Choosing moments to bound the energy of a seven-site cluster with 18 bonds in the attractive Hubbard model

The seven sites have one orbital each, and the 18 bonds are 1–2–…–7, 1–3, 1–4, 1–5, 1–6, 1–7, 2–5, 2–6, 3–5, 3–6, 3–7, 4–7 and 5–7. The Hamiltonian is H = −Σ tᵢⱼhᵢⱼ + U Σ nᵢ↑nᵢ↓, where hᵢⱼ = Σσ (c†ᵢσ cⱼσ + h.c.) hops along a bond. The hopping tᵢⱼ is 2 on 2–6 and 4–7, and 1 on the other bonds, with U = −6.

E₀ is the lowest energy of this finite lattice model with nine electrons. Which of 10 families of constraints raise a lower bound on it most?

Bounds are rounded outwards (lower ones down, upper ones up). Unless stated otherwise, gaps and percentages come from the printed numbers.

The one-electron levels are −5.742, −1.562, 1 (three times), 1.742 and 2.562, so nine free electrons leave an open shell, with five in the three orbitals at 1, at a total of −9.61. With the interaction, the best determinant found gives E₀ ≤ −29.4286, and a Lanczos vector of spin 1/2 over 735 determinants gives E₀ ≤ −30.4809. Their difference, 1.0523, serves as the correlation energy.

A ground state chosen with total Sᶻ = ½ makes the matrix ⟨A†B⟩ positive semidefinite for A, B in any list of operators, and has ⟨A†(Σnᵢ − 9)⟩ = ⟨A†(Sᶻ − ½)⟩ = 0, so the least ⟨H⟩ under these conditions is a lower bound. The first list has 1, cᵢσ, nᵢ, nᵢ↑nᵢ↓, cᵢ↑cᵢ↓, the spins Sᵢ and their adjoints. Averaging over the 12 permutations of the sites that preserve H leaves 91 unknown moments, and the bound is −33.6065, which up to rounding is the free value plus U for four pairs. No state has the optimal moments found. They make site 2 empty, single and double with probabilities p₀ = 0.5729, p₁ = 0.0002 and p₂ = 0.4269, for which Cauchy–Schwarz limits √(⟨h₁₂⟩² + ⟨h₂₃⟩² + ⟨h₂₅⟩² + ⟨h₂₆⟩²) to √(8p₁)(√p₀ + √p₂) = 0.06, yet they have √(0.535² + 0.535² + 0.535² + 1.505²) = 1.77.

At site 2 the equations of motion are
  [c₂↑, H] = −c₁↑ − c₃↑ − c₅↑ − 2c₆↑ − 6n₂↓c₂↑,
  [n₂↓c₂↑, H] = −6n₂↓c₂↑ − (n₂↓c₁↑ − S⁻₂c₁↓ + c†₁↓c₂↑c₂↓) − (n₂↓c₃↑ − S⁻₂c₃↓ + c†₃↓c₂↑c₂↓) − (n₂↓c₅↑ − S⁻₂c₅↓ + c†₅↓c₂↑c₂↓) − 2(n₂↓c₆↑ − S⁻₂c₆↓ + c†₆↓c₂↑c₂↓).
They suggest some of these 10 candidates, each taken together with adjoints, spin-rotated images and i ↔ j:
- Hubbard operators: nᵢ↓cᵢ↑ on the 7 sites
- bond hops: c†ᵢσ cⱼσ′ on the 18 bonds
- spin-dressed electrons: Sᶻᵢcⱼ↑ + S⁻ᵢcⱼ↓ on the 18 bonds
- charge-dressed electrons: nᵢcⱼ↑ on the 18 bonds
- pair-dressed holes: c†ⱼ↓cᵢ↑cᵢ↓ on the 18 bonds
- spin-3/2 operators: S⁺ᵢcⱼ↓ on the 18 bonds
- exchange operators: Sᵢ·Sⱼ on the 18 bonds
- distant pair dressings: c†ₖ↓cᵢ↑cᵢ↓ on the 3 pairs i, k two bonds apart
- two-site density matrices: ρ ⪰ 0 on the 18 bonds
- three-site density matrices: ρ ⪰ 0 on the 33 connected triples

Each round tries every candidate left. The table gives the share of the remaining gap that it closes, and the best is kept. A row ends when its family is kept. We stop after six rounds. Figures for sets whose bounds aren't printed use unrounded values.

candidate | round 1 | round 2 | round 3 | round 4 | round 5 | round 6
Hubbard operators | 65% | 29% | 33%
bond hops | 73%
spin-dressed electrons | 35% | 17% | 11% | 9% | 16% | 43%
charge-dressed electrons | 0.3% | 32% | 25% | 24%
pair-dressed holes | 0% | 8% | 5% | 23% | 44%
spin-3/2 operators | 3% | 12% | 5% | 9% | 14% | 26%
exchange operators | 0% | 3% | 4% | 3% | 2% | 1%
distant pair dressings | 0% | 0% | <0.1% | 3% | 9% | 38%
two-site density matrices | 34% | 7% | 0% | 0% | 0% | 0%
three-site density matrices | 67% | 46%

round | added | moments | largest block | seconds for the kept set | E₀ ≥ | gap/correlation energy
1 | bond hops | 340 | 39 | 0.3 | −31.3321 | 81%
2 | three-site density matrices | 1127 | 39 | 2.2 | −30.9388 | 44%
3 | Hubbard operators | 1127 | 39 | 1.9 | −30.7872 | 29%
4 | charge-dressed electrons | 1197 | 39 | 2.7 | −30.7130 | 22%
5 | pair-dressed holes | 1369 | 39 | 3.3 | −30.6103 | 12%
6 | spin-dressed electrons | 1673 | 48 | 6.6 | −30.5551 | 7.1%

The charge-dressed electrons work together with the bond hops: they raise the bound by 0.010 in round 1, but by 0.270 in round 2. Once the bond hops are in, the gain from three-site density matrices falls from 2.080 to 0.3933. Leaving one family out of the final set multiplies its gap by 1.08 (bond hops), 1.54 (three-site density matrices), 2.8 (Hubbard operators), 2.4 (charge-dressed electrons), 2.6 (pair-dressed holes) and 1.74 (spin-dressed electrons).

Here are some uncertified moments of the optima found, beside the symmetry-averaged trial state's. Some spin correlations are left out.

moment | round 1 | round 2 | round 6 | trial state
⟨n₁⟩ | 1.564 | 1.557 | 1.735 | 1.847
⟨n₂⟩ | 1.078 | 1.075 | 0.958 | 0.884
⟨n₆⟩ | 1.075 | 1.090 | 0.940 | 0.846
⟨n₁↑n₁↓⟩ | 0.738 | 0.725 | 0.810 | 0.861
⟨n₂↑n₂↓⟩ | 0.399 | 0.392 | 0.330 | 0.290
⟨n₆↑n₆↓⟩ | 0.422 | 0.411 | 0.319 | 0.268
⟨h₁₂⟩ | 0.400 | 0.382 | 0.347 | 0.333
⟨h₁₃⟩ | −0.079 | −0.019 | −0.163 | −0.245
⟨h₁₆⟩ | 0.228 | 0.197 | 0.216 | 0.239
⟨h₂₆⟩ | 1.007 | 1.059 | 1.234 | 1.357
⟨h₆₇⟩ | 0.638 | 0.589 | 0.363 | 0.157
⟨S₁·S₂⟩ | – | −0.006 | −0.005 | −0.003
⟨S₁·S₃⟩ | – | 0.00007 | −0.001 | −0.0003
⟨S₁·S₆⟩ | – | 0.000 | 0.0005 | 0.001
⟨S₂·S₆⟩ | – | −0.057 | −0.082 | −0.098

The mean occupations per one-electron orbital, each rounded on its own, are:

level | round 1 | round 2 | round 6 | trial state
−5.742 | 1.948 | 1.964 | 1.944 | 1.937
−1.562 | 1.848 | 1.879 | 1.809 | 1.805
1.000 | 1.455 | 1.448 | 1.558 | 1.616
1.742 | 0.789 | 0.567 | 0.420 | 0.283
2.562 | 0.051 | 0.248 | 0.153 | 0.126

With the multipliers checked in interval arithmetic, the families kept give −30.5551 ≤ E₀ ≤ −30.4809. For other values of U, here is the bracket with the first list and Hubbard operators, and the share of it that one more family closes.

U | −8 | −2 | 1 | 2 | 4 | 8 | 16
E₀ ≤ | −37.968 | −16.189 | −6.739 | −4.171 | 0.215 | 8.552 | 24.697
E₀ ≥ | −39.349 | −16.480 | −6.856 | −4.510 | −0.318 | 7.794 | 23.846
bond hops | 41% | 67% | 65% | 48% | 44% | 37% | 36%
spin-dressed electrons | 23% | 43% | 82% | 69% | 69% | 66% | 66%
charge-dressed electrons | 48% | 61% | 58% | 28% | 34% | 32% | 34%
pair-dressed holes | 24% | 44% | 19% | 7% | 6% | 4% | 2%
spin-3/2 operators | 22% | 17% | 1% | 0.4% | 0.4% | 0.4% | 1%
exchange operators | 0% | 0% | 0% | 0% | 0% | 0% | 0%
distant pair dressings | 7% | 10% | 14% | 8% | 7% | 3% | 1%
two-site density matrices | 33% | 25% | 2% | 4% | 10% | 10% | 11%
three-site density matrices | 63% | 64% | 49% | 30% | 37% | 37% | 38%